Necessary and sufficient conditions for the well 1/(1 + r³) to bind

In the continuum in three dimensions, H = −∇² − g v(r) (ħ = 1, mass ½), with v(r) = 1/(1 + r³). For angular momenta ℓ = 0, 1, 3, 4, 5, 7 and 8, bound the coupling at which the first bound state appears.

Bounds and their coefficients are rounded outwards (lower bounds down, sufficient couplings up). The table of lower bounds and the errors come from the printed numbers.

With t = ln r and λ = ℓ + ½, a sector binds exactly when some w(t), which stands for √r times the radial function, has ∫(w′² + λ²w²) dt < g∫q w² dt, where q = r²v. Hölder's inequality and the sharp Sobolev inequality on the line then require g^p I(p) ≥ C(2λ)^(2p−1), with I(p) = ∫q^p dt and C = p^p Γ(p)²/((p − 1)^(p−1) Γ(2p)) (Glaser–Martin–Grosse–Thirring). p = 1 is Bargmann's condition.

I(1) = ∫ r/(1 + r³) dr ≈ 1.20920, so g ≥ 1.6539λ
I(5/4) = ∫ r^(3/2)/(1 + r³)^(5/4) dr ≈ 0.883183, so g ≥ 2.8478λ^(6/5)
I(3/2) = ∫ r²/(1 + r³)^(3/2) dr = 2/3 ≈ 0.666667, so g ≥ 3.3463λ^(4/3)
I(2) = ∫ r³/(1 + r³)² dr ≈ 0.403067, so g ≥ 3.6375λ^(3/2)
I(3) = ∫ r⁵/(1 + r³)³ dr = 1/6 ≈ 0.166667, so g ≥ 3.5088λ^(5/3)
I(4) = ∫ r⁷/(1 + r³)⁴ dr ≈ 0.0746419, so g ≥ 3.2827λ^(7/4)
I(6) = ∫ r¹¹/(1 + r³)⁶ dr = 1/60 ≈ 0.0166667, so g ≥ 2.9520λ^(11/6)
p → ∞ is Hardy's bound. q peaks at r ≈ 1.26, where dq/dr = 2r/(1 + r³) − 3r⁴/(1 + r³)² vanishes, and q ≤ 0.52914 gives g ≥ 1.8898λ².

The resulting lower bounds on g are:
ℓ | p = 1 | 5/4 | 3/2 | 2 | 3 | 4 | 6 | ∞
0 | 0.826 | 1.239 | 1.327 | 1.286 | 1.10 | 0.975 | 0.828 | 0.472
1 | 2.48 | 4.63 | 5.74 | 6.68 | 6.896 | 6.67 | 6.20 | 4.25
3 | 5.78 | 12.8 | 17.7 | 23.8 | 28.3 | 29.40 | 29.34 | 23.1
4 | 7.44 | 17.3 | 24.8 | 34.7 | 43.0 | 45.64 | 46.523 | 38.2
5 | 9.09 | 22.0 | 32.4 | 46.9 | 60.1 | 64.8 | 67.21 | 57.1
7 | 12.4 | 31.9 | 49.1 | 74.7 | 100 | 111.5 | 118.6 | 106
8 | 14.0 | 37.1 | 58.0 | 90.1 | 124 | 138 | 149.2 | 136

As v never rises, the s wave also needs √g ∫√v dr ≥ π/2 (Calogero–Cohn), and ∫√v dr ≈ 2.80436 gives g ≥ 0.31.

Any trial w gives a sufficient coupling, the left side's integral over the right's. Calogero's has a kink at r = R, and the Sobolev optimizers are smooth.
ℓ = 0: √min(r/R, R/r) with R = 1.4 gives 1/0.62881, or 1.60. √sech(ln(r/1.5)) gives (3π/8)/0.878012, or 1.3418.
ℓ = 1: min(r/R, R/r)^(3/2) with R = 1.3 gives 3/0.30656, or 9.79. sech²(3 ln(r/1.4)/4) gives (24/5)/0.688859, or 6.969.
ℓ = 3: min(r/R, R/r)^(7/2) with R = 1.3 gives 7/0.14586, or 48.0. sech³(7 ln(r/1.3)/6) gives (64/5)/0.431389, or 29.68.
ℓ = 4: min(r/R, R/r)^(9/2) with R = 1.3 gives 9/0.11491, or 78.4. sech⁵(9 ln(r/1.3)/10) gives (1536/77)/0.428080, or 46.599.
ℓ = 5: min(r/R, R/r)^(11/2) with R = 1.3 gives 11/0.094672, or 116.2. sech⁵(11 ln(r/1.3)/10) gives (512/21)/0.361588, or 67.428.
ℓ = 7: min(r/R, R/r)^(15/2) with R = 1.3 gives 15/0.069899, or 215. sech⁸(15 ln(r/1.3)/16) gives (98304/2431)/0.336201, or 120.279.
ℓ = 8: min(r/R, R/r)^(17/2) with R = 1.3 gives 17/0.061786, or 276. sech⁸(17 ln(r/1.3)/16) gives (32768/715)/0.300620, or 152.450.

A validated node count gives the true thresholds, and relative errors are measured from the middle of its interval. The table has them for the better upper bound and for the best finite p above. Its last columns share out the latter's loss, unless that is negligible, between the two inequalities, in the true state (uncertified).
ℓ | between | upper bound's error | p | its error | Hölder's share | Sobolev's
0 | 1.33863 and 1.33864 | 0.24% | 3/2 | 0.87% | 78% | 22%
1 | 6.9415 and 6.9416 | 0.40% | 3 | 0.66% | 66% | 34%
3 | 29.571 and 29.572 | 0.37% | 4 | 0.58% | 64% | 36%
4 | 46.5687 and 46.5688 | 0.065% | 6 | 0.098% | 68% | 32%
5 | 67.3491 and 67.3492 | 0.12% | 6 | 0.21% | 63% | 37%
7 | 120.2549 and 120.2550 | 0.020% | 6 | 1.4% | 56% | 44%
8 | 152.3791 and 152.3792 | 0.046% | 6 | 2.1% | 56% | 44%